Certified correlations of the spin-1 XXZ bond-alternating chain with a staggered field along z

Each cell n ∈ ℤ has spins aₙ and bₙ of length 1 (ħ = 1), and

H = Σₙ [aˣₙbˣₙ + aʸₙbʸₙ + 3 aᶻₙbᶻₙ + 0.5 (bˣₙaˣₙ₊₁ + bʸₙaʸₙ₊₁ + aᶻₙ) + 1.5 bᶻₙaᶻₙ₊₁ − 0.5 bᶻₙ].

Bound the mean of O = aᶻₙ, averaged over n, in every ground state, and then other correlations.

Bounds, including those on probabilities, are rounded outwards (lower ones down, upper ones up). Widths and probabilities come from the printed bounds.

The spectrum of O runs from −1 to 1. A matrix-product state of bond dimension χ = 16 has energy at most U = −5.673475 per cell. A ground state of H is a trial state for H + tΣₙO, so if that operator's energy is at least L(t), then t⟨O⟩ ≥ L(t) − U.

For t = 0.25, that operator is the sum of the translates of

K = 0.14 (aˣ₁bˣ₁ + aʸ₁bʸ₁) + 0.86 (aˣ₂bˣ₂ + aʸ₂bʸ₂) + 0.44 aᶻ₁bᶻ₁ + 2.56 aᶻ₂bᶻ₂ + 0.34 (bˣ₁aˣ₂ + bʸ₁aʸ₂) + 0.16 (bˣ₂aˣ₃ + bʸ₂aʸ₃) + 0.88 bᶻ₁aᶻ₂ + 0.62 bᶻ₂aᶻ₃ − 0.42 aᶻ₁ + 1.77 aᶻ₂ − 0.6 aᶻ₃ − 0.12 bᶻ₁ − 0.38 bᶻ₂.

The lowest sectors of K begin at −5.918 for total Sᶻ = −1, −5.914 for 0 and −5.910 for 1. So ⟨O⟩ ≥ (−5.918 + 5.673475)/0.25 ≥ −0.979.

For t = −0.25, take

K = 0.5 (aˣ₁bˣ₁ + aʸ₁bʸ₁) + 0.5 (aˣ₂bˣ₂ + aʸ₂bʸ₂) + 1.5 aᶻ₁bᶻ₁ + 1.5 aᶻ₂bᶻ₂ + 0.5 (bˣ₁aˣ₂ + bʸ₁aʸ₂) + 1.5 bᶻ₁aᶻ₂ − 1.375 aᶻ₁ + 1.625 aᶻ₂ − 1.75 bᶻ₁ + 1.25 bᶻ₂.

The lowest sectors of K begin at −5.245 for total Sᶻ = −1, −5.4321 for 0 and −5.370 for 1. So ⟨O⟩ ≤ (−5.433 + 5.673475)/(−0.25) ≤ −0.961.

Averaged over translations, any state's density matrix on the consecutive sites a₁, b₁, a₂, b₂, a₃, b₃ (written a₁…b₃) has equal marginals on its first and last four spins. Minimizing the energy over all such matrices, at round values of t picked with hindsight from the optimization below, gives:

t | L(t) | ⟨O⟩
−0.2 | −5.47866 | ≤ −0.9740
−0.1 | −5.57605 | ≤ −0.9742
−0.05 | −5.62477 | ≤ −0.9741
0.05 | −5.72227 | ≥ −0.9759
0.1 | −5.77105 | ≥ −0.9758
0.2 | −5.86867 | ≥ −0.9760

With t optimized for each side (in places only coarsely), and shown rounded, the interval closes as follows. Each row rests on separate certificates, which are not printed. Widths are fractions of the operator's spectral range.

best cluster tried of each length, by L(0) | L(0) | best t found (lower, upper) | ⟨O⟩ | width | time
a₁b₁a₂ | −5.717 | 8.1, −0.96 | −0.994 to −0.928 | 3.3% | 0.1 s
a₁…b₂ | −5.6753 | 0.74, −0.55 | −0.980 to −0.968 | 0.60% | 0.3 s
a₁…a₃ | −5.673507 | 0.092, −0.089 | −0.9758 to −0.9743 | 0.075% | 1 s
a₁…b₃ | −5.673507 | 0.085, −0.085 | −0.9758 to −0.9743 | 0.075% | 14 s

Without any U, a₁…b₃ allows −1 to 1; with U = −5.49999 (χ = 1), −1 to −0.796; with U = −5.6708 (χ = 2), −0.982 to −0.968.

The same method bounds other means. The last two columns, from the density matrix that gives L(0) and from the trial state, are uncertified.

operator | spectral range | proved on a₁…b₃ | width | at L(0) | trial state
aˣₙbˣₙ + aʸₙbʸₙ | 2.828 | −0.2931 to −0.2845 | 0.30% | −0.2888 | −0.2887
aᶻₙbᶻₙ | 2 | −0.9731 to −0.9715 | 0.080% | −0.9723 | −0.9723
bˣₙaˣₙ₊₁ + bʸₙaʸₙ₊₁ | 2.828 | −0.1254 to −0.1174 | 0.28% | −0.1214 | −0.1212
bᶻₙaᶻₙ₊₁ | 2 | −0.9560 to −0.9534 | 0.13% | −0.9547 | −0.9547
aᶻₙ | 2 | −0.9758 to −0.9743 | 0.075% | −0.9751 | −0.9751
bᶻₙ | 2 | 0.9743 to 0.9758 | 0.075% | 0.9751 | 0.9751
(aᶻₙ)² | 1 | 0.9753 to 0.9767 | 0.14% | 0.9760 | 0.9760
aᶻₙaᶻₙ₊₁ | 2 | 0.9495 to 0.9523 | 0.14% | 0.9510 | 0.9510
aˣₙaˣₙ₊₁ + aʸₙaʸₙ₊₁ | 2.828 | 0.0174 to 0.0194 | 0.071% | 0.0184 | 0.0179

These averages over n have consequences. The spin aₙ has z component 0 with mean probability 2.3 to 2.5%.